From D towards DQG, one inequality at a time: diazomethane (H₂CNN), (8e, 8o)

The model geometry is planar C2v, with these bond lengths in Å: C–N1 1.29; N1–N2 1.14; each C–H 1.08. Angles: C–N1–N2 180°, H1–C–N1 118°. H is the Coulomb Hamiltonian of 8 electrons in the 8 natural orbitals of a ¹A₁ CASSCF/cc-pVDZ solution, with 7 inner orbitals (6 a₁, 1 b₁) kept full. This finite model is defined by its integrals in double precision, and its lower bounds say nothing about the continuum.

Orbitals (C2v labels; main atomic weights):
1 (a₁): σ(C–H); H 1s 44%, C 2s 35%
2 (b₂): σ(C–H); C 2p 56%, H 1s 38%
3 (b₁): mixed π; N2 2p 66%, C 2p 21%
4 (b₂): in-plane π(N1–N2); N1 2p 53%, N2 2p 43%
5 (b₂): in-plane π*(N1–N2); N2 2p 56%, N1 2p 40%
6 (b₁): π*(C–N1, N1–N2); N1 2p 38%, N2 2p 32%
7 (a₁): σ*(C–H); H 1s 53%, C 2s 33%
8 (b₂): σ*(C–H); H 1s 54%, C 2p 40%

The determinant Φ with occupations |22220000⟩ lies at −147.8520 hartree. E is H's lowest singlet eigenvalue, in millihartree (mEh) from there, and −E will be called the correlation energy. Starting from the D lower bound, how much does each short violated inequality of type Q or G buy?

Energy bounds are rounded outwards (lower ones down, upper ones up). The gaps and percentages that follow come from the printed numbers.

⟨H⟩ is linear in the one- and two-electron density matrices (the moments), so its minimum under conditions that every state obeys is a lower bound, here certified in interval arithmetic. The minimizing moments are called the optimum. With annihilators a, occupations n = a†a and their total N, ⟨B†B⟩ ≥ 0 for any linear combination B of monomials aa (D), a†a† (Q) or a†a (G). The moments are spin-invariant, and obey the sum rules ⟨X(N − 8)⟩ = ⟨XS_z⟩ = 0 for X = 1 or a†a.

Full CI (492 ¹A₁ functions) gives a state Ψ with the leading weights |22220000⟩ 0.918, |22202000⟩ 0.021, |22111100⟩ 0.020, |22020200⟩ 0.018, |11220011⟩ 0.0061, |20220002⟩ 0.0029 and occupations 1.984, 1.981, 1.935, 1.929, 0.072, 0.064, 0.018, 0.016. Ψ proves E ≤ −118.39 and is numerically exact, so a lower bound's gap to that is its own slack. D gives E ≥ −4604.8, a gap of 3790% of the correlation energy, and DQG gives E ≥ −128.61 (8.6%, in 0.1 s). Each step below finds a few monomials that expose a violation in the last optimum, imposes the condition on all their combinations (a small block of its matrix), and minimizes again. Progress is given as a share of the way from D to DQG. Moments are uncertified, and those of the D optimum include the occupations 3.796, 0.060, 0.000, 3.114, 0.825, 0.000, 0.204, 0.000.

Step 1. The optimum violates G on orbitals 1 [σ(C–H)] and 4 [in-plane π(N1–N2)]. For B = a†₁↑a₄↓, B†B = (1−n₁↑)n₄↓ = n₄↓ − n₁↑n₄↓ has the mean 0.007 in Ψ, but −4.389 in that optimum. Then E ≥ −4156.6, up by 448.2, and 10% of the way.

Step 2. The optimum violates G on orbitals 1 [σ(C–H)] and 3 [mixed π]. For B = a†₁↑a₃↓, B†B = (1−n₁↑)n₃↓ = n₃↓ − n₁↑n₃↓ has the mean 0.007 in Ψ, but −4.059 in that optimum. Then E ≥ −3887.9, up by 268.7, and 16% of the way.

Step 3. The optimum violates G on orbitals 2 [σ(C–H)] and 4 [in-plane π(N1–N2)]. For B = a†₄↑a₂↓, B†B = n₂↓(1−n₄↑) = n₂↓ − n₂↓n₄↑ has the mean 0.034 in Ψ, but −2.644 in that optimum. Then E ≥ −3627.0, up by 260.9, and 22% of the way.

Step 4. The optimum violates G on orbitals 2 [σ(C–H)] and 3 [mixed π]. For B = a†₂↑a₃↓, B†B = (1−n₂↑)n₃↓ = n₃↓ − n₂↑n₃↓ has the mean 0.009 in Ψ, but −1.527 in that optimum. Then E ≥ −3258.3, up by 368.7, and 30% of the way.

Step 5. The optimum violates G on orbitals 2 [σ(C–H)] and 5 [in-plane π*(N1–N2)]. For B = a†₅↑a₂↓, B†B = n₂↓(1−n₅↑) = n₂↓ − n₂↓n₅↑ has the mean 0.956 in Ψ, but −1.794 in that optimum. Then E ≥ −3202.8, up by 55.5, and 31% of the way.

Step 6. The optimum violates G on orbitals 1 [σ(C–H)] and 5 [in-plane π*(N1–N2)]. For B = a†₁↑a₅↓, B†B = (1−n₁↑)n₅↓ = n₅↓ − n₁↑n₅↓ has the rounded mean 0.000 in Ψ, but −1.981 in that optimum. Then E ≥ −3132.8, up by 70.0, and 33% of the way.

Step 7. The optimum violates G on orbitals 1 [σ(C–H)], 3 [mixed π], 6 [π*(C–N1, N1–N2)] and 7 [σ*(C–H)]. Take B₁ = a†₆↑a₇↓ and B₂ = a†₃↑a₁↓.
rounded mean of | Ψ | after step 6
B₁†B₁ = (1−n₆↑)n₇↓ = n₇↓ − n₆↑n₇↓ | 0.008 | 0.186
B₂†B₂ = n₁↓(1−n₃↑) = n₁↓ − n₁↓n₃↑ | 0.032 | −0.151
B₁†B₂ = a†₇↓a₆↑a†₃↑a₁↓ = a†₃↑a†₇↓a₆↑a₁↓ | −0.002 | 1.050
The last column's −0.151 for B₂ is already impossible, and the cross term makes it worse. For B = B₁ − B₂, ⟨B†B⟩ = 0.186 − 0.151 − 2×1.050 = −2.065, against 0.044 in Ψ. Then E ≥ −2991.4, up by 141.4, and 36% of the way.

Step 8. The optimum violates G on orbitals 2 [σ(C–H)], 4 [in-plane π(N1–N2)] and 5 [in-plane π*(N1–N2)]. Take B₁ = a†₅↑a₂↓ and B₂ = a†₄↑a₂↓.
rounded mean of | Ψ | after step 7
B₁†B₁ = n₂↓(1−n₅↑) = n₂↓ − n₂↓n₅↑ | 0.956 | 0.000
B₂†B₂ = n₂↓(1−n₄↑) = n₂↓ − n₂↓n₄↑ | 0.034 | 0.000
B₁†B₂ = −n₂↓a†₄↑a₅↑ | 0.000 | 1.073
In the last column B₁ has a mean square of about zero, which by Cauchy–Schwarz leaves no room for such a cross term. For B = B₁ − B₂, ⟨B†B⟩ = 0.000 + 0.000 − 2×1.073 = −2.146, against 0.990 in Ψ. Then E ≥ −2736.8, up by 254.6, and 42% of the way.

Step 9. The optimum violates G on orbitals 1 [σ(C–H)], 4 [in-plane π(N1–N2)] and 7 [σ*(C–H)]. Take B₁ = a†₁↑a₄↓ and B₂ = a†₇↑a₄↓.
rounded mean of | Ψ | after step 8
B₁†B₁ = (1−n₁↑)n₄↓ = n₄↓ − n₁↑n₄↓ | 0.007 | 0.000
B₂†B₂ = n₄↓(1−n₇↑) = n₄↓ − n₄↓n₇↑ | 0.956 | −0.077
B₁†B₂ = −n₄↓a†₇↑a₁↑ | 0.000 | −0.898
The last column's −0.077 for B₂ is already impossible, and the cross term makes it worse. For B = B₁ + B₂, ⟨B†B⟩ = 0.000 − 0.077 − 2×0.898 = −1.873, against 0.963 in Ψ. Then E ≥ −2663.1, up by 73.7, and 43% of the way.

Step 10. The optimum violates G on orbitals 2 [σ(C–H)], 3 [mixed π] and 6 [π*(C–N1, N1–N2)]. Take B₁ = a†₃↑a₂↑ and B₂ = a†₆↑a₂↑.
rounded mean of | Ψ | after step 9
B₁†B₁ = n₂↑(1−n₃↑) = n₂↑ − n₂↑n₃↑ | 0.032 | 0.183
B₂†B₂ = n₂↑(1−n₆↑) = n₂↑ − n₂↑n₆↑ | 0.959 | −0.288
B₁†B₂ = −n₂↑a†₆↑a₃↑ | 0.000 | 1.028
The last column's −0.288 for B₂ is already impossible, and the cross term makes it worse. For B = B₁ − B₂, ⟨B†B⟩ = 0.183 − 0.288 − 2×1.028 = −2.161, against 0.991 in Ψ. Then E ≥ −2642.2, up by 20.9, and 44% of the way.

Some later steps, taken in the same way:
step | type | the block's lowest eigenvalue | E ≥ | of the way | gap over −E
15 | Q | −0.74 | −2314.3 | 51% | 1855%
20 | G | −0.46 | −2035.2 | 57% | 1619%
30 | G | −0.43 | −1661.6 | 66% | 1303%
40 | Q | −0.26 | −1431.7 | 71% | 1109%

At step 10, withdrawing the block of step 1, 2, 3, 4, 5, 6, 7, 8, 9 or 10 would cost under 0.1, 315.6, under 0.1, 520.2, under 0.1, 333.2, 270.1, 282.3, 94.3 or 20.9 mEh. After step 40, the whole matrices still have an eigenvalue of −0.53 in Q and −2.7 in G.